A lower bound worked in full for H₂NBH⁻ with B–N at 2.5 Å, (4e, 4o)

The model geometry is planar Cs, with these bond lengths in Å: B–N 1.45; B–H1 1.28; N–H2 1.01; N–H3 1.02. Angles: H2–N–B 121°, H3–N–B 128°, H1–B–N 102°. Dihedral: H2–N–B–H1 180°. From there B–N is set to 2.5 Å, the pieces moving rigidly. H is the Coulomb Hamiltonian of 4 electrons in the 4 natural orbitals of a ¹A′ CASSCF/cc-pVDZ solution, with 6 inner orbitals (6 a′) kept full.

Orbitals (Cs labels; main atomic weights; outer means beyond the valence shells):
1 (a″): N 2pπ
2 (a′): σ(B–N); N 2p 55%, N 2s 26%
3 (a′): σ*(B–N); B 2p 50%, N 2p 14%, non-valence 30%
4 (a″): outer N p

With E_pq = Σ_σ a†_pσ a_qσ, and leaving out the constant energy of the nuclei and inner orbitals, H = Σ h_pq E_pq + ½ Σ (pq|rs)(E_pq E_rs − δ_qr E_ps). The integrals below, rounded to whole millihartrees (mEh), define this finite model, whose lower bounds say nothing about the continuum. Those not related to them by permutation symmetry are zero.
h₁₁ = −1650, h₂₂ = −1747, h₃₃ = −997, h₄₄ = −770, h₁₄ = 427, h₂₃ = 488
(11|11) = 592, (22|22) = 588, (33|33) = 502, (44|44) = 482, (11|22) = 509, (11|33) = 442, (11|44) = 513, (22|33) = 517, (22|44) = 467, (33|44) = 430
(12|12) = 49, (13|13) = 17, (14|14) = 130, (23|23) = 154, (24|24) = 24, (34|34) = 33
(11|14) = −168, (11|23) = −162, (12|13) = −16, (12|24) = −19, (12|34) = 35, (13|24) = 19, (13|34) = −12, (14|22) = −138, (14|23) = 106, (14|33) = −120, (14|44) = −154, (22|23) = −175, (23|33) = −133, (23|44) = −140, (24|34) = −15

Enclose its lowest singlet energy E by a trial state and a certificate short enough to check.

Energy bounds are rounded outwards (lower ones down, upper ones up), and floors on eigenvalues and the certificate's constant are rounded down. Gaps come from the printed energies.

The determinant Φ with occupations |2200⟩ has E₀ = 2h₁₁ + 2h₂₂ + (11|11) + (22|22) + 4(11|22) − 2(12|12) = −3676. These orthogonal functions have its spin:
E₃₂E₄₁Φ, with squared norm 4 and coupling to Φ −2(13|24) + 4(14|23) = 386
E₃₂²Φ/2, with coupling to Φ (23|23) = 154, lies −2h₂₂ + 2h₃₃ − (22|22) + (33|33) − 4(11|22) + 4(11|33) + 2(12|12) − 2(13|13) = 1210 above it
E₄₁²Φ/2, with coupling to Φ (14|14) = 130
On Φ and these, H − E₀ has the lower triangle [0; 386, 6450; 154, 354, 1210; 130, 354, 0, 1532]. The coefficients 1, −0.05, −0.11, −0.07 give E ≤ −3676 − 46.0352/1.027 ≤ −3720.82. Full CI, which is numerically exact, gives E ≤ −3723.493, so the correlation energy E₀ − E is 47.493 mEh.

On 4 electrons, H is a sum over pairs of K = (h + h′)/3 + v, where h and h′ act on the pair's two electrons and v is their repulsion. A singlet has on average 3 singlet and 3 triplet pairs. Each costs at least K's lowest eigenvalue for its spin (the D condition). The normalized pair 11 has 2×(−1650)/3 + 592 = −508.0, and 12 has (−1650 − 1747)/3 + 509 ± 49. Here are K's blocks, as rounded lower triangles, each with a floor on its eigenvalues that was proved by exact elimination.
Singlet 11, 14, 22, 23, 33, 44: [−508.0; −36.3, −163.7; 49.0, −26.9, −576.7; −22.6, 54.0, −17.4, −243.7; 17.0, −17.0, 154.0, 42.0, −162.7; 130.0, −16.5, 24.0, −21.2, 33.0, −31.3] ≥ −643.3
Singlet 12, 13, 24, 34: [−574.3; −15.3, −423.3; −14.7, 141.0, −348.0; 125.0, 10.3, 7.7, −126.0] ≥ −608.6
Triplet 12, 13, 24, 34: [−672.3; 16.7, −457.3; −23.3, −71.0, −396.0; −87.0, −34.3, 37.7, −192.0] ≥ −688.8
Triplet 14, 23: [−423.7; 16.0, −551.7] ≥ −553.7
So E ≥ −3×643.3 − 3×688.8 = −3996.3, a gap of 574% of the correlation energy.

Holes give the Q condition. The full shell has the Fock elements F₁₁ = −1650 + 592 + 2×509 − 49 + 2×442 − 17 + 2×513 − 130 = 1674, F₂₂ = −1747 + 588 + 2×509 − 49 + 2×517 − 154 + 2×467 − 24 = 1600, F₃₃ = −997 + 502 + 2×442 − 17 + 2×517 − 154 + 2×430 − 33 = 2079, F₄₄ = −770 + 482 + 2×513 − 130 + 2×467 − 24 + 2×430 − 33 = 2345, F₁₄ = −380 and F₂₃ = −393, and the energy tr(h + F) = 2534. Its 4 holes have −F for h and the same repulsion, and form 3 singlet and 3 triplet pairs.
Singlet 11, 14, 22, 23, 33, 44: [−524.0; −58.5, −696.7; 49.0, −26.9, −478.7; −22.6, 54.0, −62.2, −555.3; 17.0, −17.0, 154.0, −2.8, −884.0; 130.0, −38.7, 24.0, −21.2, 33.0, −1081.3] ≥ −1115.5
Singlet 12, 13, 24, 34: [−533.3; −47.0, −792.0; −30.3, 141.0, −824.0; 125.0, −5.3, −24.0, −1011.7] ≥ −1045.2
Triplet 12, 13, 24, 34: [−631.3; −15.0, −826.0; −7.7, −71.0, −872.0; −87.0, −18.7, 6.0, −1077.7] ≥ −1095.8
Triplet 14, 23: [−956.7; 16.0, −863.3] ≥ −959.4
So E ≥ 2534 − 3×1115.5 − 3×1095.8 = −4099.9, a gap of 793%.

Subtracting squares first does better. Let γ_pq = ⟨E_pq⟩ and Γ_pq,rs = Σ_στ ⟨a†_pσ a†_qτ a_sτ a_rσ⟩ = Γ_qp,sr = Γ_rs,pq in a real state, so that ⟨H⟩ = Σ h_pq γ_pq + ½ Σ (pr|qs) Γ_pq,rs. ‖B‖² is ⟨B†B⟩ summed over any spin components, and P†_pq = a†_p↑a†_q↓ + a†_q↑a†_p↓ (one term if p = q).
s₁ = ‖E₁₄ + 0.9E₂₃ + 0.21E₃₂ + 0.17E₄₁‖² = 0.0289γ₁₁ + 0.0441γ₂₂ + 0.81γ₃₃ + γ₄₄ + 1.0289Γ₁₄,₄₁ + 0.8541Γ₂₃,₃₂ + 0.34Γ₁₁,₄₄ + 0.726Γ₁₂,₄₃ + 1.8714Γ₁₃,₄₂ + 0.378Γ₂₂,₃₃
s₂ = ‖E₃₄ − 0.95E₂₄ + 0.66E₂₁ + 0.1E₁₂‖² = 0.4356γ₁₁ + 0.01γ₂₂ + 1.9025γ₄₄ − 1.254γ₁₄ + 0.4456Γ₁₂,₂₁ + 0.9025Γ₂₄,₄₂ + Γ₃₄,₄₃ + 0.132Γ₁₁,₂₂ − 1.254Γ₁₂,₂₄ + 1.32Γ₁₃,₂₄ − 0.19Γ₁₄,₂₂ + 0.2Γ₁₄,₂₃ − 1.9Γ₂₄,₄₃
s₃ = ‖P†₂₂ + 0.88P†₁₁ + 0.15P†₃₃ + 0.11P†₄₄‖² = 1.809 − 0.7744γ₁₁ − γ₂₂ − 0.0225γ₃₃ − 0.0121γ₄₄ + 0.3872Γ₁₁,₁₁ + 0.5Γ₂₂,₂₂ + 0.01125Γ₃₃,₃₃ + 0.00605Γ₄₄,₄₄ + 0.88Γ₁₁,₂₂ + 0.132Γ₁₁,₃₃ + 0.0968Γ₁₁,₄₄ + 0.15Γ₂₂,₃₃ + 0.11Γ₂₂,₄₄ + 0.0165Γ₃₃,₄₄
s₄ = ‖E₂₄ + 0.8E₂₁ + 0.46E₃₄ − 0.35E₁₂‖² = 0.64γ₁₁ + 0.1225γ₂₂ + 1.2116γ₄₄ + 1.6γ₁₄ + 0.7625Γ₁₂,₂₁ + Γ₂₄,₄₂ + 0.2116Γ₃₄,₄₃ − 0.56Γ₁₁,₂₂ + 1.6Γ₁₂,₂₄ + 0.736Γ₁₃,₂₄ − 0.7Γ₁₄,₂₂ − 0.322Γ₁₄,₂₃ + 0.92Γ₂₄,₄₃
s₅ = ‖P†₁₁ − 0.14P†₁₄ + 0.08P†₄₄‖² = 1.0456 − 1.0196γ₁₁ − 0.026γ₄₄ + 0.3024γ₁₄ + 0.5Γ₁₁,₁₁ + 0.0196Γ₁₄,₁₄ + 0.0196Γ₁₄,₄₁ + 0.0032Γ₄₄,₄₄ − 0.28Γ₁₁,₁₄ + 0.08Γ₁₁,₄₄ − 0.0224Γ₁₄,₄₄
s₆ = ‖P†₁₂ − 0.18P†₁₃ + 0.12P†₃₄‖² = 2.0936 − 1.0324γ₁₁ − γ₂₂ − 0.0468γ₃₃ − 0.0144γ₄₄ + 0.0432γ₁₄ + 0.36γ₂₃ + Γ₁₂,₁₂ + Γ₁₂,₂₁ + 0.0324Γ₁₃,₁₃ + 0.0324Γ₁₃,₃₁ + 0.0144Γ₃₄,₃₄ + 0.0144Γ₃₄,₄₃ − 0.36Γ₁₂,₁₃ − 0.36Γ₁₂,₃₁ + 0.24Γ₁₂,₃₄ + 0.24Γ₁₂,₄₃ − 0.0432Γ₁₃,₃₄ − 0.0432Γ₁₃,₄₃
s₇ = ‖P†₂₂ − 0.61P†₂₃ + 0.1P†₃₃‖² = 1.7542 − 1.3721γ₂₂ − 0.3821γ₃₃ + 1.342γ₂₃ + 0.5Γ₂₂,₂₂ + 0.3721Γ₂₃,₂₃ + 0.3721Γ₂₃,₃₂ + 0.005Γ₃₃,₃₃ − 1.22Γ₂₂,₂₃ + 0.1Γ₂₂,₃₃ − 0.122Γ₂₃,₃₃
s₈ = ‖P†₁₁ − 0.87P†₂₂ − 0.1P†₃₃ + 0.06P†₄₄‖² = 1.7705 − γ₁₁ − 0.7569γ₂₂ − 0.01γ₃₃ − 0.0036γ₄₄ + 0.5Γ₁₁,₁₁ + 0.37845Γ₂₂,₂₂ + 0.005Γ₃₃,₃₃ + 0.0018Γ₄₄,₄₄ − 0.87Γ₁₁,₂₂ − 0.1Γ₁₁,₃₃ + 0.06Γ₁₁,₄₄ + 0.087Γ₂₂,₃₃ − 0.0522Γ₂₂,₄₄ − 0.006Γ₃₃,₄₄
s₉ = ‖E₁₃ − 0.15E₂₁‖² = 0.0225γ₁₁ + γ₃₃ + 0.0225Γ₁₂,₂₁ + Γ₁₃,₃₁ − 0.3Γ₁₁,₂₃
s₁₀ = ‖E₂₃ − 0.91E₁₄ + 0.04E₃₂ + 0.02E₄₁‖² = 0.0004γ₁₁ + 0.0016γ₂₂ + γ₃₃ + 0.8281γ₄₄ + 0.8285Γ₁₄,₄₁ + 1.0016Γ₂₃,₃₂ − 0.0364Γ₁₁,₄₄ − 0.0328Γ₁₂,₄₃ − 1.8184Γ₁₃,₄₂ + 0.08Γ₂₂,₃₃

In ⟨H⟩ − 240s₁ − 65s₂ − 114s₃ − 24s₄ − 175.6s₅ − 91.1s₆ − 47.3s₇ − 56s₈ − 91.6s₉ − 61s₁₀, these coefficients change:
constant: −1.809×114 − 1.0456×175.6 − 2.0936×91.1 − 1.7542×47.3 − 1.7705×56 ≥ −762.69
γ₁₁: −1650 − 0.0289×240 − 0.4356×65 + 0.7744×114 − 0.64×24 + 1.0196×175.6 + 1.0324×91.1 + 56 − 0.0225×91.6 − 0.0004×61 ≈ −1285.32
γ₂₂: −1747 − 0.0441×240 − 0.01×65 + 114 − 0.1225×24 + 91.1 + 1.3721×47.3 + 0.7569×56 − 0.0016×61 ≈ −1448.88
γ₃₃: −997 − 0.81×240 + 0.0225×114 + 0.0468×91.1 + 0.3821×47.3 + 0.01×56 − 91.6 − 61 ≈ −1318.54
γ₄₄: −770 − 240 − 1.9025×65 + 0.0121×114 − 1.2116×24 + 0.026×175.6 + 0.0144×91.1 + 0.0036×56 − 0.8281×61 ≈ −1205.8
γ₁₄: 854 + 1.254×65 − 1.6×24 − 0.3024×175.6 − 0.0432×91.1 ≈ 840.07
γ₂₃: 976 − 0.36×91.1 − 1.342×47.3 ≈ 879.73
Γ₁₁,₁₁: 296 − 0.3872×114 − 0.5×175.6 − 0.5×56 ≈ 136.06
Γ₁₂,₁₂: 509 − 91.1 = 417.9
Γ₁₂,₂₁: 49 − 0.4456×65 − 0.7625×24 − 91.1 − 0.0225×91.6 ≈ −91.43
Γ₁₃,₁₃: 442 − 0.0324×91.1 ≈ 439.05
Γ₁₃,₃₁: 17 − 0.0324×91.1 − 91.6 ≈ −77.55
Γ₁₄,₁₄: 513 − 0.0196×175.6 ≈ 509.56
Γ₁₄,₄₁: 130 − 1.0289×240 − 0.0196×175.6 − 0.8285×61 ≈ −170.92
Γ₂₂,₂₂: 294 − 0.5×114 − 0.5×47.3 − 0.37845×56 ≈ 192.16
Γ₂₃,₂₃: 517 − 0.3721×47.3 ≈ 499.4
Γ₂₃,₃₂: 154 − 0.8541×240 − 0.3721×47.3 − 1.0016×61 ≈ −129.68
Γ₂₄,₄₂: 24 − 0.9025×65 − 24 ≈ −58.66
Γ₃₃,₃₃: 251 − 0.01125×114 − 0.005×47.3 − 0.005×56 ≈ 249.2
Γ₃₄,₃₄: 430 − 0.0144×91.1 ≈ 428.69
Γ₃₄,₄₃: 33 − 65 − 0.2116×24 − 0.0144×91.1 ≈ −38.39
Γ₄₄,₄₄: 241 − 0.00605×114 − 0.0032×175.6 − 0.0018×56 ≈ 239.65
Γ₁₁,₁₄: −336 + 0.28×175.6 ≈ −286.83
Γ₁₁,₂₂: 49 − 0.132×65 − 0.88×114 + 0.56×24 + 0.87×56 = 2.26
Γ₁₁,₂₃: −32 + 0.3×91.6 = −4.52
Γ₁₁,₃₃: 17 − 0.132×114 + 0.1×56 ≈ 7.55
Γ₁₁,₄₄: 130 − 0.34×240 − 0.0968×114 − 0.08×175.6 − 0.06×56 + 0.0364×61 ≈ 22.18
Γ₁₂,₁₃: −324 + 0.36×91.1 ≈ −291.2
Γ₁₂,₂₄: −38 + 1.254×65 − 1.6×24 = 5.11
Γ₁₂,₃₁: −32 + 0.36×91.1 ≈ 0.8
Γ₁₂,₃₄: 38 − 0.24×91.1 ≈ 16.14
Γ₁₂,₄₃: 212 − 0.726×240 − 0.24×91.1 + 0.0328×61 ≈ 17.9
Γ₁₃,₂₄: 70 − 1.32×65 − 0.736×24 ≈ −33.46
Γ₁₃,₃₄: −24 + 0.0432×91.1 ≈ −20.06
Γ₁₃,₄₂: 212 − 1.8714×240 + 1.8184×61 ≈ −126.21
Γ₁₃,₄₃: −240 + 0.0432×91.1 ≈ −236.06
Γ₁₄,₂₂: −38 + 0.19×65 + 0.7×24 = −8.85
Γ₁₄,₂₃: 70 − 0.2×65 + 0.322×24 ≈ 64.73
Γ₁₄,₄₄: −308 + 0.0224×175.6 ≈ −304.07
Γ₂₂,₂₃: −350 + 1.22×47.3 ≈ −292.29
Γ₂₂,₃₃: 154 − 0.378×240 − 0.15×114 − 0.1×47.3 − 0.087×56 − 0.08×61 ≈ 31.7
Γ₂₂,₄₄: 24 − 0.11×114 + 0.0522×56 ≈ 14.38
Γ₂₃,₃₃: −266 + 0.122×47.3 ≈ −260.23
Γ₂₄,₄₃: −30 + 1.9×65 − 0.92×24 = 71.42
Γ₃₃,₄₄: 33 − 0.0165×114 + 0.006×56 ≈ 31.46
Sharing each, unrounded, among its equal moments gives new integrals, and a new K.
Singlet 11, 14, 22, 23, 33, 44: [−584.76; −4.81, −491.73; 2.26, −6.26, −581.61; −3.20, 51.36, 0.67, −552.76; 7.55, −16.97, 31.70, 23.34, −380.62; 22.18, −17.00, 14.38, −21.21, 31.46, −324.57] ≥ −587.14
Singlet 12, 13, 24, 34: [−584.93; 1.42, −506.46; 4.57, −79.84, −476.56; 17.02, 11.95, 42.33, −451.15] ≥ −587.13
Triplet 12, 13, 24, 34: [−402.08; 0.62, −351.35; 0.54, 46.37, −359.23; −0.88, −32.01, −29.09, −374.37] ≥ −402.12
Triplet 14, 23: [−149.90; 13.36, −293.39] ≥ −294.63
So E ≥ −762.69 − 3×587.14 − 3×402.12 = −3730.47, a gap of 15%, and with the short trial state −3730.47 ≤ E ≤ −3720.82.

What each square buys, with the weights optimized afresh each time:
square | E ≥ with those up to it | E ≥ with all but it
s₁ | −3922.4 | −3850.6
s₂ | −3855.8 | −3753.6
s₃ | −3829.1 | −3815.3
s₄ | −3819.2 | −3740.5
s₅ | −3800.3 | −3781.2
s₆ | −3754.6 | −3795.0
s₇ | −3740.6 | −3748.7
s₈ | −3738.3 | −3739.1
s₉ | −3734.3 | −3738.2
s₁₀ | −3730.1 | −3734.3

A semidefinite program over all squares of aa, a†a† and a†a (DQG) certifies −3724.382 (a gap of 1.9%, in 0.03 s). Adding T1 and T2′, the sums of two squares of cubic operators whose three-electron terms cancel, gives −3723.591 (a gap of 0.21%, in 0.08 s).